Boundary terms in a cluster bound for the Kondo lattice model on the zigzag ladder at n = 2/5

Spin-½ electrons move on an infinite one-dimensional lattice. Each site i also has a localized spin ½, labelled i′. The bonds are of two types:
  α (first neighbours): j–(j+1), with t = 1
  β (second neighbours): j–(j+2), with t = −0.5
Each site has four bonds.

  H = −Σ_bonds t T_ij + Σ_sites J_K S_i·S_i′,

with T_ij = Σ_σ (c†_iσ c_jσ + h.c.), n_i = n_i↑ + n_i↓ and S_i the spin at i. Here J_K = 4. There are n = 2/5 electrons per site, and e is the ground-state energy per site.

Take 4 consecutive sites, numbered 1 to 4. Which equalities between the means of equivalent operators raise its lower bound on e most, starting from equal weights?

Bounds are rounded outwards (lower ones down, upper ones up). Gaps and percentages come from the printed numbers.

Averaging a ground state over the lattice's symmetries keeps its energy and gives equivalent terms equal means. So if a cluster operator h has the same total coefficient, for each type of term, as one cell of H − μ Σ n_i, then e − 0.4μ = ⟨h⟩, which is at least the lowest level λ of h over all sectors of particle number and Sᶻ. Each bound has its own best μ, and a cluster's means refer to a mixture of the lowest states of h with the right density. The cluster has the bonds α 12 23 34, β 13 24. Equal weights give
  h = −(1/3)(T_12 + T_23 + T_34) + 0.25(T_13 + T_24) + (S_1·S_1′ + S_2·S_2′ + S_3·S_3′ + S_4·S_4′) − μ[0.25(n_1 + n_2 + n_3 + n_4)],
and e ≥ −1.6918 at μ ≈ −3.85. The largest sector has 346 states. Some of the means that should agree are (uncertified)
  S_1·S_1′ −0.219, S_2·S_2′ −0.359;
  T_12 0.454, T_23 0.286;
  n_1 0.318, n_2 0.482.

Upper bounds come from trial states. Uncorrelated sites, filled at random so as to minimize just the on-site terms, have energy −1.2. A Fermi sea among frozen local spins (a net spin of 0.30 per site) gives e ≤ −0.9339. Matrix-product states of bond dimension 16, 40 and 100 give e ≤ −1.5949, −1.6009 and −1.6024. A gap is the distance from a lower bound to −1.6024, relative to the energy −1.2 + 1.6024 = 0.4024 gained over the uncorrelated sites.

If operators F and G are equivalent in the lattice, a multiple of F − G may be added to h, and the best one forces ⟨F⟩ = ⟨G⟩. Below, operators are averaged over the permutations generated by (1 4)(2 3). We write Y_ij = Σ_σ (c†_iσ c_jσ + h.c.)(n_i,−σ − n_j,−σ)² and S_ij = ½ c†_i σ c_j + h.c. (σ being the Pauli matrices). For the five types of operator whose means disagree most, among simple ones on up to three orbitals, imposing just the most violated relation gives
  T_12 − T_23, with mean 0.168: e ≥ −1.6875;
  n_2 − n_1, with mean 0.164: e ≥ −1.6845;
  S_1·S_1′ − S_2·S_2′, with mean 0.140: e ≥ −1.6831;
  n_2 T_34 − n_1 T_23, with mean 0.140: e ≥ −1.6709;
  n_2 n_3 − n_1 n_2, with mean 0.136: e ≥ −1.6763.
Each step below makes such trials and keeps the best, reoptimizing all coefficients.
step | F | G | ⟨F⟩, ⟨G⟩ before | both after | lower bound | its rise as a share of the starting gap
1 | n_2 T_34 | n_1 T_23 | 0.221, 0.081 | 0.133 | −1.6709 | 23%
2 | S_1·S_1′ | S_2·S_2′ | −0.259, −0.328 | −0.294 | −1.6681 | 3.1%
3 | S_1′·S_2′ | S_2′·S_3′ | −0.096, −0.216 | −0.163 | −1.6624 | 6.4%
4 | S_1′·S_12 | S_2′·S_12 | −0.207, −0.265 | −0.236 | −1.6591 | 3.7%
5 | S_2′·S_24 | S_1′·S_13 | 0.231, 0.152 | 0.148 | −1.6570 | 2.3%
6 | Y_12 | Y_23 | 0.019, −0.005 | 0.009 | −1.6555 | 1.7%
7 | n_2 | n_1 | 0.405, 0.395 | 0.400 | −1.6498 | 6.4%
8 | T_12 | T_23 | 0.381, 0.317 | 0.344 | −1.6467 | 3.5%
9 | S_1′·S_12 | S_2′·S_23 | −0.222, −0.246 | −0.239 | −1.6426 | 4.6%

At step 7 the largest mismatch, 0.033 between T_12 and T_23, would have gained 0.0007, against 0.0057 for the one kept. Steps 1, 3, 4, 5, 6 and 9 bring in operators that h did not contain. Rounded to three decimals, the final certificate, at μ = −3.723, adds to h
  0.091(n_2 T_34 − n_1 T_23) − 1.855(S_1·S_1′ − S_2·S_2′) + 0.074(S_1′·S_2′ − S_2′·S_3′) + 0.106(S_1′·S_12 − S_2′·S_12) + 0.346(S_2′·S_24 − S_1′·S_13) − 0.035(Y_12 − Y_23) + 1.5(n_2 − n_1) + 0.267(T_12 − T_23) + 0.385(S_1′·S_12 − S_2′·S_23).
With 0, 1, 2, … electrons the lowest levels are about −0.06, −0.153, −0.153, −0.10, 0.11, 0.35, 0.87, 3.47, 7.38. The proved minimum gives e ≥ −0.1535 − 3.723 × 0.4 = −1.6427. A separate certificate, not shown, has less rounded coefficients, and its own minimum over all particle numbers gives −1.6426.

Optimizing the weights of H's terms imposes 3 relations and gives −1.6665. Whole families (on any orbitals, primed or not), with d_i = n_i↑ n_i↓, P_ij = c†_i↑ c†_i↓ c_j↓ c_j↑ + h.c., X_ij = Σ_σ (c†_iσ c_jσ + h.c.) n_i,−σ and R_kij = c†_k↑ c†_k↓ (c_i↓ c_j↑ + c_j↓ c_i↑) + h.c., add to that:
family | more relations | lower bound | share of that gap closed
+ S_k·S_ij | 5 | −1.6476 | 29%
+ S_i·S_j | 5 | −1.6552 | 18%
+ n_k S_i·S_j | 14 | −1.6556 | 17%
+ n_k T_ij | 1 | −1.6648 | 2.7%
+ X_ij | 3 | −1.6651 | 2.2%
+ n_i n_j | 1 | −1.6658 | 1.1%
+ R_kij | 1 | −1.6659 | 0.9%
+ d_k S_i·S_j | 14 | −1.6662 | 0.5%
+ Y_ij | 1 | −1.6663 | 0.3%
+ the families on up to two orbitals together | 16 | −1.6518 | 23%
+ the families on up to three orbitals together | 52 | −1.6369 | 46%
The first eight families' largest mismatches at the optimized weights are S_2′·S_24 0.218 against S_1′·S_13 0.160; S_1′·S_2′ −0.072 against S_2′·S_3′ −0.199; n_2 S_3′·S_4′ −0.080 against n_1 S_2′·S_3′ −0.147; n_2 T_34 0.141 against n_1 T_23 0.116; X_24 0.004 against X_13 −0.007; n_2 n_3 0.097 against n_1 n_2 0.079; R_234 −0.004 against R_123 −0.011; d_2 S_3′·S_4′ −0.0002 against d_1 S_2′·S_3′ −0.001.
The families P_ij, d_i, n_i d_j, d_i d_j and d_k T_ij, with seven relations in all, gain next to nothing alone and have no row. The last row took 3 s from a warm start, and the nine chosen relations reach 90% of its gain over their starting point.

The gap 0.0345 of the best bound splits among the terms of H by the difference of their uncertified means:
term | coefficient per site | mean in the bound | in the best trial state | part of the gap
S_i·S_i′ | 4 | −0.2963 | −0.2943 | 0.008
T_ij on α bonds | −1 | 0.3244 | 0.3558 | −0.031
T_ij on β bonds | 0.5 | −0.2547 | −0.1392 | 0.058

Result: −1.6369 ≤ e ≤ −1.6024, a gap of 8.6%. The lower bound comes from adding the families on up to three orbitals together, by a separate certificate that is not shown.